Low levels of a sum of two powers, bounded by tangent power laws

In the continuum in three dimensions, H = −∇² + V(r) (ħ = 1, mass ½), with V(r) = r^(1/3) − 4/r. A level (n,ℓ) has n radial nodes and angular momentum ℓ. Bound (0,0), (0,1), (0,2), (1,1), (0,3), (2,0), (1,2), (2,1) and (3,0), with errors relative to each level's kinetic energy.

Bounds are rounded outwards (lower ones down, upper ones up). Errors and gaps come from the printed numbers.

Here V′ = 4/r² + 1/(3r^(2/3)) is positive, and V″ = −8/r³ − 2/(9r^(5/3)). If V is a convex function of h(r), each tangent c + a h lies below V and bounds every level from below, by min–max. Concavity gives upper bounds. Any contact radius t is valid. The tables round the best t, and give the tangent's a and c, the level in the potential a h, and the bound that results. Errors are measured from the middle of the node count's intervals, in the last table.

For h = −1/r, rV″ + 2V′ = 4/(9r^(2/3)) is positive, so V is convex in h. Then a = 4 + t^(4/3)/3 and c = 4t^(1/3)/3. The Coulomb levels give E ≥ c − 0.25a²/N², with N = n + ℓ + 1. This is best where t³V′ = 4t + t^(7/3)/3 equals 2N².
level | N | t | a | c | level of a h | lower | error
(0,0) | 1 | 0.48 | 4.1253 | 1.0440 | −4.2545 | −3.211 | 1.9%
(0,1) | 2 | 1.71 | 4.6816 | 1.5944 | −1.3698 | 0.224 | 4.5%
(0,2) | 3 | 3.2 | 5.572 | 1.9648 | −0.8624 | 1.102 | 5.7%
(1,1) | 3 | 3.2 | 5.572 | 1.9648 | −0.8624 | 1.102 | 15%
(0,3) | 4 | 4.8 | 6.69898 | 2.24915 | −0.70119 | 1.547 | 6.0%
(2,0) | 3 | 3.2 | 5.572 | 1.9648 | −0.8624 | 1.102 | 21%
(1,2) | 4 | 4.8 | 6.69898 | 2.24915 | −0.70119 | 1.547 | 16%
(2,1) | 4 | 4.8 | 6.69898 | 2.24915 | −0.70119 | 1.547 | 25%
(3,0) | 4 | 4.8 | 6.69898 | 2.24915 | −0.70119 | 1.547 | 30%

For h = r², rV″ − V′ = −12/r² − 5/(9r^(2/3)) is negative, so V is concave in h. Then a = 2/t³ + 1/(6t^(5/3)) and c = 5t^(1/3)/6 − 6/t. The oscillator gives E ≤ c + M√a, with M = 4n + 2ℓ + 3. This is best where t³V′ = 4t + t^(7/3)/3 equals 0.5M².
level | M | t | a | c | level of a h | upper | error
(0,0) | 3 | 1.03 | 1.989 | −4.984 | 4.231 | −0.75 | 56%
(0,1) | 5 | 2.5 | 0.1642 | −1.269 | 2.026 | 0.76 | 34%
(0,2) | 7 | 4 | 0.0477854 | −0.17717 | 1.53019 | 1.354 | 23%
(1,1) | 9 | 5.6 | 0.020826 | 0.4084 | 1.2988 | 1.708 | 52%
(0,3) | 9 | 5.6 | 0.020826 | 0.4084 | 1.2988 | 1.708 | 17%
(2,0) | 11 | 7.1 | 0.011943 | 0.7566 | 1.2021 | 1.959 | 72%
(1,2) | 11 | 7.1 | 0.011943 | 0.7566 | 1.2021 | 1.959 | 41%
(2,1) | 13 | 8.6 | 0.0077613 | 1.0097 | 1.1453 | 2.155 | 57%
(3,0) | 15 | 10 | 0.0055907 | 1.1954 | 1.1216 | 2.317 | 71%

For h = √r, rV″ + V′/2 = −6/r² − 1/(18r^(2/3)) is negative, so V is concave in h. Then a = 8/t^(3/2) + 2/(3t^(1/6)) and c = t^(1/3)/3 − 12/t. By scaling, E ≤ c + ε a^(4/5), where ε is a node-count bound for −∇² + √r.
level | ε | t | a | c | level of a h | upper | error
(0,0) | 1.8334 | 0.8 | 11.872 | −14.691 | 13.270 | −1.42 | 40%
(0,1) | 2.3005 | 2.1 | 3.218 | −5.287 | 5.860 | 0.58 | 21%
(0,2) | 2.6576 | 3.7 | 1.66011 | −2.7277 | 3.9866 | 1.259 | 12%
(1,1) | 2.8544 | 4.7 | 1.3002 | −1.9948 | 3.5215 | 1.527 | 32%
(0,3) | 2.9545 | 5.2 | 1.18115 | −1.7302 | 3.3754 | 1.646 | 8.1%
(2,0) | 3.0512 | 5.8 | 1.070087 | −1.47006 | 3.22111 | 1.752 | 50%
(1,2) | 3.1204 | 6.2 | 1.01007 | −1.3231 | 3.1455 | 1.823 | 22%
(2,1) | 3.2859 | 7.2 | 0.89384 | −1.0230 | 3.0037 | 1.981 | 34%
(3,0) | 3.4522 | 8.3 | 0.80308 | −0.7709 | 2.8967 | 2.126 | 46%

A validated node count gives the true levels. They are shown with the gap between the best bounds above, the uncertified kinetic energy and mean radius, and the local power 1 + rV″/V′ there:
level | E between | envelope gap | ⟨T⟩ | ⟨r⟩ | power
(0,0) | −3.1308 and −3.1307 | 42% | 4.28 | 0.720 | −0.93
(0,1) | 0.2856 and 0.2857 | 26% | 1.38 | 2.09 | −0.76
(0,2) | 1.1516 and 1.1517 | 18% | 0.876 | 3.67 | −0.57
(1,1) | 1.2367 and 1.2368 | 47% | 0.899 | 4.42 | −0.50
(0,3) | 1.5891 and 1.5892 | 14% | 0.706 | 5.26 | −0.42
(2,0) | 1.2926 and 1.2927 | 71% | 0.921 | 4.91 | −0.45
(1,2) | 1.6659 and 1.6660 | 38% | 0.722 | 6.13 | −0.36
(2,1) | 1.7313 and 1.7314 | 59% | 0.741 | 6.87 | −0.31
(3,0) | 1.7746 and 1.7747 | 76% | 0.760 | 7.37 | −0.27

Of the eight steps between these levels in order of energy, the envelopes prove (0,0) < (0,1) and (0,1) < (0,2). Convexity in −1/r itself (Baumgartner–Grosse–Martin) puts (1,1) above (0,2), (2,0) above (1,1), (1,2) above (0,3), (2,1) above (1,2) and (3,0) above (2,1), in fact by 0.085, 0.056, 0.077, 0.065 and 0.043. Concavity in r² puts (1,1) below (0,3) and (2,0) below (1,2), in fact by 0.35 and 0.37.